Handy–Bessis bounds for the well x¹⁰ + 0.1x⁸ + x⁴ + 2x²

A particle on the whole line has H = ½p² + V, with V = x¹⁰ + 0.1x⁸ + x⁴ + 2x² and ħ = m = 1. Bound the lowest level, E₀.

Bounds, including derived ones, are rounded outwards (lower ones down, upper ones up). Widths come from the printed numbers.

The lowest state has no node, so μₜ = ∫xᵗψ dx are the moments of a positive measure. For a test function h, (H − E)h = R with
  R = −0.5h″ + (x¹⁰ + 0.1x⁸ + x⁴ + 2x² − E)h.
At E = E₀, ∫Rψ dx = 0. Taking h = xᵗ for even t gives
  μₜ₊₁₀ + 0.1μₜ₊₈ + μₜ₊₄ + 2μₜ₊₂ − Eμₜ − 0.5t(t − 1)μₜ₋₂ = 0
With μ₀ = 1, in terms of E, μ₂, μ₄, μ₆ and μ₈,
  μ₁₀ = E − 2μ₂ − μ₄ − 0.1μ₈
  μ₁₂ = 1 − 0.1E + 0.2μ₂ + Eμ₂ − 1.9μ₄ − μ₆ + 0.01μ₈
  μ₁₄ = −0.1 + 0.01E + 5.98μ₂ − 0.1Eμ₂ + 0.19μ₄ + Eμ₄ − 1.9μ₆ − 1.001μ₈
  μ₁₆ = (100 − 10010E + 14020μ₂ + 100Eμ₂ + 159810μ₄ − 1000Eμ₄ + 1900μ₆ + 10000Eμ₆ − 17999μ₈)/10000
  μ₁₈ = (−100100 − 179990E + 365980μ₂ − 100100Eμ₂ + 230190μ₄ + 1000Eμ₄ + 2898100μ₆ − 10000Eμ₆ + 36999μ₈ + 100000Eμ₈)/100000

Their Hankel matrix must be positive. For instance,
  μ₆μ₁₀ − μ₈² = Eμ₆ − 2μ₂μ₆ − μ₄μ₆ − 0.1μ₆μ₈ − μ₈² ≥ 0
  μ₈μ₁₂ − μ₁₀² = −E² + 4Eμ₂ + 2Eμ₄ + μ₈ + 0.1Eμ₈ − 4μ₂² − 4μ₂μ₄ − 0.2μ₂μ₈ + Eμ₂μ₈ − μ₄² − 2.1μ₄μ₈ − μ₆μ₈ ≥ 0
Where that fails, some h has R > 0, which the integral above forbids at E₀. At E = 0.9,
  h = x⁴ − 3x² + 3.1
  h″ = 12x² − 6
  R = x¹⁴ − 2.9x¹² + 2.8x¹⁰ + 1.31x⁸ − x⁶ − 3.8x⁴ + 2.9x² + 0.21
R is positive, with minimum 0.21 at x = 0. As h > 0 too, the local energy E + R/h exceeds E, and E₀ > 0.9 (Barta).
At E = 1.3,
  h = x⁶ − 6x⁴ + 13.7x² − 10.9
  h″ = 30x⁴ − 72x² + 27.4
  R = x¹⁶ − 5.9x¹⁴ + 13.1x¹² − 8.53x¹⁰ − 5.09x⁸ + 0.4x⁶ + 9.3x⁴ − 3.61x² + 0.47
R is positive, with minimum 0.11 at x ≈ ±0.451. Here h changes sign at x ≈ ±1.31. Kept only where h < 0, so that hR < 0, the test function is a trial state of energy below E, so E₀ < 1.3.
The table has the best bounds found as more moments are used, each with an exactly checked h. Diagonalization guides the search for E. The interval's width is relative to the first excitation energy, E₁ − E₀ ≈ 2.91.

moments up to | largest parity block | E₀ | width | seconds
x¹⁰ | 3 | ≥ −0.1 | — | 0.02
x¹² | 4 | ≥ −0.1 | — | 0.02
x¹⁴ | 4 | ≥ 1.02 | — | 0.02
x¹⁶ | 5 | [1.02, 1.28] | 0.089 | 0.03
x²⁰ | 6 | [1.210, 1.2329] | 0.0079 | 0.04
x²⁴ | 7 | [1.2270, 1.2327] | 0.0020 | 0.04
x²⁸ | 8 | [1.2272, 1.22808] | 3.0×10⁻⁴ | 0.05
x³² | 9 | [1.227892, 1.22801] | 4.1×10⁻⁵ | 0.07
x⁴⁰ | 11 | [1.2279135, 1.2279174] | 1.3×10⁻⁶ | 0.1

Any positive factor may multiply both the measure and the test function, which changes the recursion. With moments up to x¹⁶, and factors scaled to the diagonalized state's size:

factor | E₀ | width
exp(−0.6x²) | [1.202, 1.271] | 0.024
exp(−1.5x²) | [1.14, 1.248] | 0.037
exp(−4x²) | [0.97, 1.65] | 0.23
exp(−0.7x⁴) | [0.90, 1.36] | 0.16
exp(−2x⁴) | ≤ 1.51 | —
exp(−4x⁴) | ≤ 1.9 | —

With the factor exp(−0.6x²),
  R = −0.5h″ + 1.2xh′ + (x¹⁰ + 0.1x⁸ + x⁴ + 1.28x² + 0.6 − E)h
  μₜ₊₁₀ + 0.1μₜ₊₈ + μₜ₊₄ + 1.28μₜ₊₂ + [0.6(2t + 1) − E]μₜ − 0.5t(t − 1)μₜ₋₂ = 0
At E = 1.19,
  h = x⁶ − 17x² + 28.5
  h′ = 6x⁵ − 34x
  h″ = 30x⁴ − 34
  R = x¹⁶ + 0.1x¹⁴ − 17x¹² + 27.8x¹⁰ + 4.13x⁸ − 10.39x⁶ − 8.26x⁴ + 5.71x² + 0.185
R is positive, with minimum 0.18 at x = 0. Also h > 0, so E₀ > 1.19.
At E = 1.29,
  h = x⁶ − 50x⁴ + 1000x² − 1470
  h′ = 6x⁵ − 200x³ + 2000x
  h″ = 30x⁴ − 600x² + 2000
  R = x¹⁶ − 49.9x¹⁴ + 995x¹² − 1369x¹⁰ − 195.72x⁸ + 942.51x⁶ − 410.5x⁴ + 128.4x² + 14.3
R is positive, with minimum 14 at x = 0. Here h changes sign at x ≈ ±1.26, so E₀ < 1.29.

moments up to | E₀ with this factor | width | seconds
x¹⁰ | ≥ 0.5 | — | 0.02
x¹² | [0.5, 1.33] | 0.29 | 0.03
x¹⁴ | [1.13, 1.33] | 0.069 | 0.03
x¹⁶ | [1.202, 1.271] | 0.024 | 0.03
x²⁰ | [1.219, 1.239] | 0.0069 | 0.03
x²⁴ | [1.2260, 1.2296] | 0.0012 | 0.05
x²⁸ | [1.22762, 1.22819] | 2.0×10⁻⁴ | 0.07
x³² | [1.227866, 1.227961] | 3.3×10⁻⁵ | 0.07
x⁴⁰ | [1.2279130, 1.2279159] | 1.0×10⁻⁶ | 0.1

Together, these bounds put E₀ in [1.2279135, 1.2279159].

Perturbation theory about the oscillator 4.5x², whose lowest state is exp(−1.5x²), multiplies that state by 1 + h₁ + h₂ + …, with
  h₁ = (110x² − 115x⁴ − 56x⁶ − 36x⁸ − 18x¹⁰)/540
Its partial sums, of the terms as rounded, compare with the best bounds on E₀ as follows.

order | energy term | sum | (sum − nearer bound)/(E₁ − E₀)
0 and 1 | 35/27 ≈ 1.2963 | 1.2963 | 0.023
2 | ≈ −0.7906 | 0.5057 | −0.25
3 | ≈ 39.7886 | 40.2943 | 13

Let E* be the lowest level for odd states. With test functions x exp(−0.6x²) h,
  R = −0.5h″ + (1.2x − x⁻¹)h′ + (x¹⁰ + 0.1x⁸ + x⁴ + 1.28x² + 1.8 − E)h
  μₜ₊₁₀ + 0.1μₜ₊₈ + μₜ₊₄ + 1.28μₜ₊₂ + [0.6(2t + 3) − E]μₜ − 0.5t(t + 1)μₜ₋₂ = 0
  μ₁₀ = −1.8 + E − 1.28μ₂ − μ₄ − 0.1μ₈
  μ₁₂ = 3.18 − 0.1E − 4.072μ₂ + Eμ₂ − 1.18μ₄ − μ₆ + 0.01μ₈
  μ₁₄ = (−1590 + 50E + 52036μ₂ − 500Eμ₂ − 32410μ₄ + 5000Eμ₄ − 5900μ₆ − 5005μ₈)/5000
At E = 4.05,
  h = x⁶ + 6x⁴ − 42x² + 55
  h′ = 6x⁵ + 24x³ − 84x
  h″ = 30x⁴ + 72x² − 84
  R = x¹⁶ + 6.1x¹⁴ − 41.4x¹² + 51.8x¹⁰ + 12.78x⁸ − 29.37x⁶ − 4.46x⁴ + 4.1x² + 2.25
R is positive, with minimum 0.30 at x ≈ ±0.855. Also h > 0, so E* > 4.05.
At E = 4.25,
  h = x⁸ − 5x⁶ − 10x⁴ + 90x² − 113.4
  h′ = 8x⁷ − 30x⁵ − 40x³ + 180x
  h″ = 56x⁶ − 150x⁴ − 120x² + 180
  R = x¹⁸ − 4.9x¹⁶ − 10.5x¹⁴ + 90x¹² − 108.12x¹⁰ − 20.59x⁸ + 17.45x⁶ + 83.3x⁴ − 49.652x² + 7.83
R is positive, with minimum 0.54 at x ≈ ±0.550. Here h changes sign at x ≈ ±1.38, so E* < 4.25.
Moments up to x⁴⁰ put E* in [4.1404168, 4.140431], and E* − E₀ in [2.9125009, 2.9125175].